Saturation field of competing exchange on a 1/6-depleted kagome lattice, J = (0.4, 1, −3, 1)

Spins 1/2 sit on an infinite kagome lattice with 1/6 of its sites removed. Its 2D cell has ten sites (A1, A2, B1, B2, C1 to C4, D1, D2), and B2(−1,0) is B2 shifted by (−1,0) cells. Each cell's 16 bonds form four symmetry classes:
class 1, J₁ = 0.4: A1–C1, A1–C3, A2–C2, A2–C4 (making three-site paths)
class 2, J₂ = 1: A1–B1, A1–B2, A2–B1, A2–B2(−1,0) (making chains)
class 3, J₃ = −3: C1–D1, C2–D1(0,1), C3–D2, C4–D2(−1,1) (making three-site paths)
class 4, J₄ = 1: B1–C1, B1–C2, B2–C3, B2–C4(1,0) (making three-site paths)
H = Σ J Sᵢ·Sⱼ − h Σ Sᶻᵢ counts each bond once, with ħ = 1. Bound h*, the least h at which the fully polarized state is a ground state.

Bounds are rounded outwards (lower ones down, upper ones up). Gaps come from the printed bounds.

Let p₁, p₂, p₃, p₄ average the singlet projector Π = 1/4 − S·S by class, and n average ν = 1/2 − Sᶻ. A cell's energy exceeds the polarized state's by −1.6 p₁ − 4p₂ + 12p₃ − 4p₄ + 10hn. Since 0 ≤ Πᵢⱼ ≤ νᵢ + νⱼ, and the antiferromagnetic couplings sum to 2.8 at A1, 4 at B1, 1.4 at C1 and 0 at D1, h* ≤ 4.

Give a magnon, or one flipped spin, the amplitudes u = −8, −8, 12, 12, −2, −2, −2, −2, −1, −1 on A1, A2, B1, B2, C1, C2, C3, C4, D1, D2 in every cell. A bond's Π is then (Δu)²/2, and by class Σ(Δu)² is 4 × 6² = 144, 4 × 20² = 1600, 4 × 1² = 4 and 4 × 14² = 784. So h* ≥ (0.4 × 144 + 1600 − 3 × 4 + 784)/(2 × 434) = 3037/1085 > 2.799.

This optimized state lies below the polarized one for h under its entry, by interval arithmetic.
state | h* ≥
one magnon, with Bloch phases (0°, 0°) per cell | 2.804
A search for compact bound states of two, three or four magnons found none that beats one magnon.

Spread the coefficients of −1.6 p₁ − 4p₂ + 12p₃ − 4p₄ + 10hn over a cluster to make an operator W, perhaps with added terms whose weights cancel over equivalent places. If W ≥ 0, then summing its symmetry copies shows that no state lies below the polarized one, so h* ≤ h. Here is one of 12 clusters tried with tuned weights, the best trade-off of bound and simplicity in its size range:
I, C1 with its three neighbours and two further sites: C1, A1, B1, D1, C2(0,−1), B2
The table has the best h at which a search by Newton's method certified each, to 0.001, with the number of free weights in brackets.
cluster | sites | equal weights | tuned weights | added pair terms | added three-site terms | gap relative to 2.804 | seconds
I | 6 | 3.720 | 2.805 (4) | 2.805 (8) | 2.805 (10) | 0.036% | 0.5

At h = 2.81, number the sites of I from 1 to 6 and share out these weights evenly:
Π, class 1, total −1.6: −1.6 over 1–2
Π, class 2, total −4: −1.5 over 2–3; −2.5 over 2–6
Π, class 3, total 12: 7.6 over 1–4; 4.4 over 4–5
Π, class 4, total −4: −4 over 1–3
ν, A sites, total 5.62: 5.62 over 2
ν, B sites, total 5.62: 3.5 over 3; 2.12 over 6
ν, C sites, total 11.24: 12.3 over 1; −1.06 over 5
ν, D sites, total 5.62: 5.62 over 4
With 1 to 6 flipped spins, W's lowest levels are 0.0062, 0.62, 1.4, 7.7, 15, 28. Interval Cholesky factorization proves W ≥ 0.0061 outside the polarized state, where it vanishes, so h* ≤ 2.81. The table's 2.805 comes from a separate certificate at that h, with the weights tuned to seven decimals.

The best upper bound is the table's entry for I with tuned weights, whose certificate isn't printed. So 2.804 ≤ h* ≤ 2.805. The two sides are only 0.001 apart.